Gap of a valence-bond solid of spins 2, 3/2 and 5/2

An infinite chain repeats the sites A, B, C, of spins 2, 3/2, 5/2. H = Σhᵢ has P(7/2) on AB, P(3) + 3P(4) on BC and P(5/2) + 3P(7/2) + 9P(9/2) on CA, where P(J) projects two neighbours on total spin J. Bound the bulk gap Δ.

All bounds are rounded outwards (lower ones down, upper ones up). The percentage width comes from the printed bounds, as does the percentage after “at least”, which is rounded down.

The ground state Ω has n = 1, 2, 3 spin-½ singlets on AB, BC, CA, which caps J at 5/2, 2, 3/2, and is unique by the AKLT argument. With x = Sᵢ·Sᵢ₊₁:
AB: J = 1/2, 3/2, 5/2, 7/2 has x = −9/2, −3, −1/2, 3, so h = (2x + 9)(x + 3)(2x + 1)/630
BC: J = 1, 2, 3, 4 has x = −21/4, −13/4, −1/4, 15/4, so h = −(4x + 21)(4x + 13)(4x − 55)/13440
CA: J = 1/2, 3/2, 5/2, 7/2, 9/2 has x = −7, −11/2, −3, 1/2, 5, so h = (x + 7)(2x + 11)(10x² − 47x + 525)/15120

Upper bounds. The single mode ΣuᵢSᵢᶻΩ is orthogonal to Ω. Sᵢᶻ raises a bond's total spin J by at most 1, so the bond costs K|uᵢ − uᵢ₊₁|², with K the product of the top J's probability, the mean squared matrix element and the first penalty. Correlations are ⟨SᵢᶻSⱼᶻ⟩ = (Sᵢ+1)(Sⱼ+1)/3 times −n/(n+2) for each bond between.
bond | J: probability | squared element | K | −n/(n+2)
AB | 1/2: 1/4, 3/2: 2/5, 5/2: 7/20 | 5/2 → 7/2: 8/21 | 2/15 | −1/3
BC | 1: 9/16, 2: 7/16 | 2 → 3: 32/45 | 14/45 | −1/2
CA | 1/2: 8/15, 3/2: 7/15 | 3/2 → 5/2: 6/5 | 14/25 | −3/5
For uᵢ = (−1)ⁱ a cell has energy 904/225 and squared norm 200/9, so Δ ≤ 113/625. Multiplying uᵢ by 2, 3, 1 on A, B, C changes these to 3004/225 and 689/9, so Δ ≤ 0.175. Optimizing a plane wave that alters Ω's matrix-product tensors on 1, 2, 3 sites (17, 72, 372 parameters, 0.4 s) gives Δ ≤ 0.175, 0.1462, 0.1448 at a phase per cell of π. On 2 sites, waves with Sᶻ = 0, 1, 2 give 0.1462, 0.1462, 0.410.

On three sites the penalized spins of the two bonds overlap by 6j symbols. The lowest sectors of h₁ + h₂ with several states in which both bonds can be penalized:
sites | total spin | bond spins | overlaps | least nonzero level
ABC | 1 | 7/2 × 3 | [[1/√105]] | 105E² − 210E + 104 = 0, E = 0.9024
ABC | 2 | 7/2 × 3,4 | [[3√42/70,√10/70]] | 1225E³ − 6125E² + 8473E − 3384 = 0, E = 0.7209
ABC | 3 | 7/2 × 3,4 | [[3√35/35,1/7]] | 245E³ − 1225E² + 1637E − 531 = 0, E = 0.4806
ABC | 4 | 7/2 × 3,4 | [[√231/21,√5/7]] | 147E³ − 735E² + 907E − 165 = 0, E = 0.2191
BCA | 1 | 3 × 5/2 | [[√3/5]] | 25E² − 50E + 22 = 0, E = (5 − √3)/5
BCA | 2 | 3,4 × 5/2,7/2 | [[13√14/70,3√42/70], [3√30/70,√10/70]] | 6125E⁴ − 49000E³ + 129250E² − 119310E + 21168 = 0, E = 0.2298
BCA | 3 | 3,4 × 5/2,7/2,9/2 | [[11√42/140,13√105/210,√210/84], [3√30/28,5√3/42,√6/84]] | 1.061
BCA | 4 | 3,4 × 5/2,7/2,9/2 | [[−√210/28,19√21/126,√330/36], [5√22/28,√55/14,1/√56]] | 441E³ − 7497E² + 37439E − 55463 = 0, E = 2.755
CAB | 1 | 5/2 × 7/2 | [[1/√35]] | 35E² − 70E + 34 = 0, E = (35 − √35)/35
CAB | 2 | 5/2,7/2 × 7/2 | [[9√3/35], [4/35]] | 1225E³ − 6125E² + 8284E − 2898 = 0, E = 0.5466
CAB | 3 | 5/2,7/2,9/2 × 7/2 | [[9√30/70], [4√3/21], [√6/42]] | 245E⁴ − 3430E³ + 12531E² − 13882E + 2592 = 0, E = 0.2324
CAB | 4 | 5/2,7/2,9/2 × 7/2 | [[√110/14], [4√11/21], [√70/42]] | 147E³ − 2058E² + 7333E − 6742 = 0, E = 1.445
Over all sectors, listed or not, the nonzero levels are at least 0.2191 on ABC; 0.2297 on BCA; 0.2324 on CAB. As H² ≥ Σ(hᵢ + hᵢ₊₁)² − Σhᵢ², and h² is at most its largest weight times h, H² ≥ γH holds with γ, set by CA, equal to 0.2297 + 0.2324 − 9, which is not positive.

Lower bounds. Let εₘ be the least nonzero level of m consecutive terms with open ends. Terms more than 1 apart commute, so their products are ≥ 0, and ‖h‖ ≤ 9. Squaring the block and adding its translates, as Knabe did, then gives Δ ≥ (mεₘ − 9)/(m − 1), which no length below makes positive. More flexibly, a semidefinite program makes Σᵢⱼhᵢhⱼ/(m − |i − j|) − γΣhᵢ/m + Y⊗1 − 1⊗Y ≥ 0 on the block, where Y acts on the excited states of m − 1 terms, within each total spin. Over all translates Y cancels and only distant products are missing, so H² ≥ γH and Δ ≥ γ.
m | largest matrix | εₘ ≥ | its total spin and sites | unknowns in Y | γ | seconds
2 | 4 | 0.2191 | 4, ABC | 6 | fails (≈ −0.62) | 0.04
3 | 17 | 0.2049 | 2, ABCA | 87 | 0.0309 | 0.2
4 | 72 | 0.1723 | 7/2, ABCAB | 1456 | 0.1383 | 2
5 | 262 | 0.1759 | 1, ABCABC | – | not run | 0.6

What mattered at m = 4. Each version of that inequality is limited by a worst block state (uncertified), whose products at distance 0, 1, … add up to about the best γ, in units of its energy. With Y = 0 it has 14, 34, 36, 16% of its energy on successive terms, whereas Y forces equal shares, on average over where the block starts.
version | % of its energy in the leading parts of h | products by distance | γ
Y = 0 | CA(5/2): 34, BC(3): 33, AB(7/2): 31, CA(7/2): 1, the rest: 1 | 1.046, −1.259, 0.162, 0.001 | none
no products beyond distance 1 | AB(7/2): 33, BC(3): 32, CA(5/2): 32, CA(7/2): 2, the rest: 1 | 1.063, −1.199 | none
full | CA(5/2): 35, BC(3): 34, AB(7/2): 29, CA(7/2): 1, the rest: 1 | 1.037, −1.039, 0.137, 0.003 | 0.1383

So 0.1383 ≤ Δ ≤ 0.1448, a width of 4.5% of the upper bound. The bound from the best explicit u above is too high by at least 20%.